Cutting planes from counting electrons and coupling spins: 6 electrons in 6 orbitals of diazomethane

Diazomethane (CH₂N₂, SMILES C=[N+]=[N-], with its heavy atoms numbered from the left). Bond lengths in Å: C–N2 1.25; N2–N3 1.13; C–H4 1.07. We keep 6 electrons in 6 localized RHF/6-31G* orbitals, and freeze the other 16. Filled in the mean field: 1 = σ(N2–N3), 2 = σ(C–H4), 3 = π(C–N2). Empty: 4 = π*(C–N2–N3), 5 = σ*(C–H4), 6 = σ*(N2–N3).

H = Σ h_pq E_pq + ½ Σ (pq|rs)(E_pq E_rs − δ_qr E_ps), where E_pq = a_p†a_q + b_p†b_q, and a and b annihilate up and down electrons. Our bounds are for this finite model, defined by these rounded integrals, with h_pq = h_qp, (pq|rs) = (qp|rs) = (rs|pq) and all others zero. Repulsion integrals under 2 were replaced by their mean field. All energies are in millihartree.
h11 = −3564, h22 = −2686, h33 = −2547, h44 = −2232, h55 = −1748, h66 = −1655, h12 = 2, h15 = −1, h16 = −201, h25 = −229, h34 = 117, h56 = 7
(11|11) = 921, (11|22) = 240, (11|33) = 398, (11|44) = 532, (11|55) = 240, (11|66) = 827, (22|22) = 699, (22|33) = 408, (22|44) = 346, (22|55) = 646, (22|66) = 236, (33|33) = 501, (33|44) = 456, (33|55) = 402, (33|66) = 386, (44|44) = 504, (44|55) = 342, (44|66) = 531, (55|55) = 650, (55|66) = 236, (66|66) = 817
(13|13) = 16, (14|14) = 27, (15|15) = 2, (16|16) = 174, (23|23) = 24, (24|24) = 18, (25|25) = 155, (34|34) = 122, (35|35) = 15, (36|36) = 12, (45|45) = 12, (46|46) = 38
(11|12) = 10, (11|15) = 8, (11|16) = 17, (11|25) = 33, (11|26) = −8, (11|34) = −153, (22|12) = −7, (22|15) = −4, (22|16) = 28, (22|25) = 9, (22|26) = 8, (22|34) = 93, (33|12) = −3, (33|16) = 70, (33|25) = 85, (33|26) = 2, (33|34) = 5, (33|56) = 3, (44|15) = 2, (44|16) = 45, (44|25) = 69, (44|34) = −62, (44|56) = 2, (55|12) = −6, (55|15) = −3, (55|16) = 30, (55|25) = −11, (55|26) = 8, (55|34) = 89, (66|12) = 9, (66|15) = 7, (66|16) = −16, (66|25) = 33, (66|26) = −8, (66|34) = −147
(12|16) = −3, (12|34) = −2, (13|14) = −18, (13|36) = 12, (13|46) = −20, (14|23) = −2, (14|24) = −3, (14|36) = −14, (14|45) = −2, (14|46) = 16, (15|34) = −2, (16|25) = 8, (16|26) = 4, (16|34) = −35, (16|56) = 3, (23|24) = 20, (23|35) = 16, (23|45) = 14, (24|35) = 14, (24|45) = 13, (24|46) = −3, (25|34) = 30, (25|56) = 3, (26|34) = 3, (35|45) = 13, (36|46) = −18

How far can a lower bound on the energy E of the lowest singlet be raised by linear inequalities that can be derived by hand, with no new matrix conditions? The variational 2-RDM (two-electron reduced density matrix) lower bound, or bootstrap, is a semidefinite program. Its unknowns are the one- and two-body moments (expectation values), and it minimizes ⟨H⟩ under conditions that the true state meets. The moments that it finds, the minimizer, need not be those of any state. They can be taken real, and averaged over spin rotations and the changes of orbitals' signs that leave H unchanged. We start with the sum rules ⟨N⟩ = 6, ⟨E_pq N⟩ = 6⟨E_pq⟩ and ⟨S²⟩ = 0, and with ⟨O†O⟩ ≥ 0 for every O that removes two electrons (the P condition), adds two (Q) or moves one (G). At each step we try several further conditions, and keep the cheapest that gains at least two thirds as much as the best.

For orbital 1, say, n1 = E11, m1 = 2 − n1, S1 is its spin, and z1, s1 and d1 project on zero, single and double occupation. A configuration lists the number of electrons in each orbital. The upper bound comes from a truncated configuration-interaction (CI) trial state, here CISD (up to two electrons moved from 222000), at −11409.495. Its main configurations, with their weights rounded down, are 222000 97.2%, 220200 1.6%, 202020 0.67%, 022002 0.21%, 211110 0.12%, 121101 0.05%. We build several such states with the help of full CI, which is affordable here, and pick one with a small error. Full CI also guides the search, by showing how much is left to gain. Numbers are computed in floating point unless they are called proved. Proved bounds are rounded outwards. Unproved energies and gains can be off by 1 in their last digit, as we round them so that they add up. Working uses the printed numbers, an expectation value given without working uses the unrounded moments, and a 0 may be a small number rounded.

Step 1. P, Q and G give −11412.937, which leaves a gap of 3.442. We show a few of the moments, rounded, in units of 10⁻⁵. We mostly pick ones that differ a lot from the trial state's, or that a test below depends on.
moment | meaning | trial state | minimizer
z1 | σ(N2–N3) empty | 221 | 281
m1n4 | holes in σ(N2–N3) times electrons in π*(C–N2–N3) | 86 | 611
m1n6 | holes in σ(N2–N3) times electrons in σ*(N2–N3) | 912 | 1115
m3n5 | holes in π(C–N2) times electrons in σ*(C–H4) | 136 | 799
n4n5 | electrons in π*(C–N2–N3) times electrons in σ*(C–H4) | 120 | 818
S1·S4 | spin correlation of σ(N2–N3) and π*(C–N2–N3) | 13 | 34
E43² | a pair from π(C–N2) to π*(C–N2–N3) | −25069 | −26941
Against the trial state, the minimizer changes the terms of H that move no electrons by +4.82. Among the others, it saves most on moving a pair from π(C–N2) to π*(C–N2–N3) (−2.28), then a pair from σ(C–H4) to σ*(C–H4) (−2.05), then a pair from σ(N2–N3) to σ*(N2–N3) (−1.65).
With K = n4 + n5 + n6 electrons excited, ⟨K(K − 1)⟩/⟨K⟩ would be 1 for double excitations alone. It is 0.99 in the trial state and 1.39 in the minimizer, whose excitations come in larger bunches.

To find the numbered tests, we scan thousands of simple inequalities at the minimizer, and pick a few that it breaks, favouring short ones with a large estimated gain.

(1) An odd number of electrons in σ(N2–N3), π*(C–N2–N3) and σ*(N2–N3) leaves a net spin. With Y = m1 − n4 − n6 + 1 and T = S1 − S4 − S6, Y + 2Tz is odd, so its square is at least 1, and averaging over rotations gives 3Y² + 4T² ≥ 3.
⟨Y²⟩ = ⟨1 + 3 m1 − n4 − n6 + 2 z1 + 2 d4 + 2 d6 − 2 m1n4 − 2 m1n6 + 2 n4n6⟩ = 100000 + 3(589) − 3951 − 576 + 2(281) + 2(1914) + 2(264) − 2(611) − 2(1115) + 2(200) = 99106
⟨T²⟩ = ⟨¾ s1 + ¾ s4 + ¾ s6 − 2 S1·S4 − 2 S1·S6 + 2 S4·S6⟩ = ¾(27) + ¾(124) + ¾(48) − 2(34) − 2(−21) + 2(−39) ≈ 45
⟨3Y² + 4T² − 3⟩ = 3(99106) + 4(45) − 300000 = −2502, which is impossible. The trial state gives 157.

(2) The spin of π*(C–N2–N3) can couple to σ(N2–N3) only while that holds one electron, and S1·S4 is −¾ in a singlet and ¼ in a triplet. So S1·S4 ≤ ¼ s1.
⟨¼ s1 − S1·S4⟩ = ¼(27) − 34 = −27.25, which is impossible. The trial state gives 2.3.

(3) The spin of σ(N2–N3) can't pair fully with π(C–N2), σ*(C–H4) and σ*(N2–N3) at once. They have spin j ≤ 3/2, and its product with a spin ½ is at least −(j + 1)/2. So S1·(S3 + S5 + S6) ≥ −(5/4) s1.
⟨(5/4) s1 + S1·S3 + S1·S5 + S1·S6⟩ = (5/4)(27) + (−34) + (−19) + (−21) ≈ −40, which is impossible. The trial state gives 17.7. Mixing in 40/57.7 ≈ 69% of the trial state would repair it, so alone it can close at most that much of the gap.

A condition's cost is its number of Lagrange multipliers: one for an equation or inequality, and r(r + 1)/2 for each spin block with r rows, which makes 2034 for P, Q and G. Its gain is the rise in the bound when we add it and solve again.
condition | cost | gain
(1) alone | 1 | 0.251
(2) alone | 1 | 0.077
(3) alone | 1 | 0.055
(1), (2) and (3) | 3 | 0.256
(2) for every choice of orbitals | 30 | 0.098
(1) for every choice of orbitals | 60 | 0.278
We keep (1) alone, and the gap falls to 3.191.

Step 2.
moment | meaning | trial state | minimizer
z2 | σ(C–H4) empty | 677 | 804
m3n5 | holes in π(C–N2) times electrons in σ*(C–H4) | 136 | 592
n4n5 | electrons in π*(C–N2–N3) times electrons in σ*(C–H4) | 120 | 590
S2·S5 | spin correlation of σ(C–H4) and σ*(C–H4) | −25 | −21
E43² | a pair from π(C–N2) to π*(C–N2–N3) | −25069 | −26769
⟨K(K − 1)⟩/⟨K⟩ is 1.33, against 0.99 in the trial state.

(4) The spin of σ(C–H4) can't pair fully with π(C–N2) and σ*(C–H4) at once. They have spin j ≤ 1. So S2·(S3 + S5) ≥ −s2.
⟨s2 + S2·S3 + S2·S5⟩ = 32 + (−35) + (−21) = −24, which is impossible. The trial state gives 14.1. So alone it can close at most 24/38.1 ≈ 63% of the gap.

(5) An odd number of electrons in σ(N2–N3), π(C–N2) and σ*(N2–N3) leaves a net spin. With Y = m1 − m3 − n6 + 1 and T = S1 + 2 S2 + S3 + S6, Y + 2Tz is odd, so 3Y² + 4T² ≥ 3.
⟨Y²⟩ = ⟨1 + 3 m1 − m3 − n6 + 2 z1 + 2 z3 + 2 d6 − 2 m1m3 − 2 m1n6 + 2 m3n6⟩ = 100000 + 3(569) − 3893 − 565 + 2(271) + 2(1884) + 2(257) − 2(313) − 2(1094) + 2(271) = 99801
⟨T²⟩ = ⟨¾ s1 + 3 s2 + ¾ s3 + ¾ s6 + 4 S1·S2 + 2 S1·S3 + 2 S1·S6 + 4 S2·S3 + 4 S2·S6 + 2 S3·S6⟩ = ¾(27) + 3(32) + ¾(125) + ¾(51) + 4(10) + 2(−16) + 2(−27) + 4(−35) + 4(−9) + 2(15) ≈ 56
⟨3Y² + 4T² − 3⟩ = 3(99801) + 4(56) − 300000 = −373, which is impossible. The trial state gives 319. So alone it can close at most 373/692 ≈ 54% of the gap.

(6) W = S2·S3 − S2·S4 vanishes unless σ(C–H4) has an unpaired electron. If only orbital 3 has one too, W ≥ −¾, and if only 4 has, W ≥ −¼. If both have, W is 0 in the quartet and ±½√3 in the doublets. So, rounding down, W ≥ −⅞ s2.
⟨⅞ s2 + S2·S3 − S2·S4⟩ = ⅞(32) + (−35) − 30 = −37, which is impossible. The trial state gives 5.7.

A triangle inequality says that the probabilities of an occupation pattern on three spin orbitals and of its opposite have a nonnegative sum.
condition | cost | gain
(4) alone | 1 | 0.018
(5) alone | 1 | 0.020
(6) alone | 1 | 0.021
(2) alone | 1 | 0.005
(2) for every choice of orbitals | 30 | 0.035
(4) for every choice of orbitals | 60 | 0.052
(6) for every choice of orbitals | 120 | 0.058
all triangle inequalities | 440 | 0.048
We keep (4) for every choice of orbitals, and the gap falls to 3.139.

Step 3.
moment | meaning | trial state | minimizer
z1 | σ(N2–N3) empty | 221 | 272
m1n4 | holes in σ(N2–N3) times electrons in π*(C–N2–N3) | 86 | 399
m3n5 | holes in π(C–N2) times electrons in σ*(C–H4) | 136 | 587
n4n5 | electrons in π*(C–N2–N3) times electrons in σ*(C–H4) | 120 | 549
E43² | a pair from π(C–N2) to π*(C–N2–N3) | −25069 | −26808
⟨K(K − 1)⟩/⟨K⟩ is 1.33, against 0.99 in the trial state.

(7) An odd number of electrons in σ(N2–N3), π*(C–N2–N3) and σ*(N2–N3) leaves a net spin. With Y = m1 − n4 − n6 + 1 and T = S1 + S4 + S6, Y + 2Tz is odd, so 3Y² + 4T² ≥ 3.
⟨Y²⟩ = ⟨1 + 3 m1 − n4 − n6 + 2 z1 + 2 d4 + 2 d6 − 2 m1n4 − 2 m1n6 + 2 n4n6⟩ = 100000 + 3(570) − 3893 − 566 + 2(272) + 2(1888) + 2(258) − 2(399) − 2(1096) + 2(324) = 99745
⟨T²⟩ = ⟨¾ s1 + ¾ s4 + ¾ s6 + 2 S1·S4 + 2 S1·S6 + 2 S4·S6⟩ = ¾(26) + ¾(116) + ¾(49) + 2(0) + 2(−26) + 2(−2) ≈ 87
⟨3Y² + 4T² − 3⟩ = 3(99745) + 4(87) − 300000 = −417, which is impossible. The trial state gives 5.1.

(8) The spin of σ*(N2–N3) can couple to σ(N2–N3) only while that holds one electron. So S1·S6 ≥ −¾ s1.
⟨¾ s1 + S1·S6⟩ = ¾(26) + (−26) = −6.5, which is impossible. The trial state gives 22.5. So alone it can close at most 6.5/29 ≈ 22% of the gap.

condition | cost | gain
(7) alone | 1 | 0.057
(8) alone | 1 | 0.011
(7) for every choice of orbitals | 20 | 0.060
(8) for every choice of orbitals | 30 | 0.011
(6) for every choice of orbitals | 120 | 0.012
all triangle inequalities | 440 | 0.071
We keep (7) alone, and the gap falls to 3.082.

In one more step we solve with 4 conditions, but the one that we would keep narrows the gap by under 1%. We stop without it.

Erdahl's T1 condition is ⟨O†O + OO†⟩ ≥ 0 for any sum O of products of three annihilators. The three-body terms cancel. T2 is like T1, but for products of a creator followed by two annihilators. T2′ extends T2 by letting each of its two squares add its own single annihilators, on any of the same orbitals, to O.
These three additions cost 62, and close 10% of the gap. Leaving out each addition in turn would lose 0.000, 0.085 and 0.057. So (1) could now be dropped. For comparison, P, Q and G would leave 0.874 with all of T1 at a cost of 2695, or 0.747 with all of T2′ at a cost of 30201. On top of all of T2′, our inequalities would add next to nothing.

For the conditions that we kept, the Lagrange multipliers write H as a constant plus terms with nonnegative expectation values (a sum-of-squares certificate, too long to print). Rounding them and the trial state, checking in exact arithmetic and rounding the result outwards proves −11412.577 ≤ E ≤ −11409.494.
Evaluating the certificate in the trial state shows where the remaining gap is, rounded so as to add up: 0.241 in P, 0.334 in Q, 2.455 in G, 0.002 in (1), 0.049 in (4) for every choice of orbitals and 0.001 in (7). Full CI gives −11410.228, so 0.733 of the gap is the trial state's own error.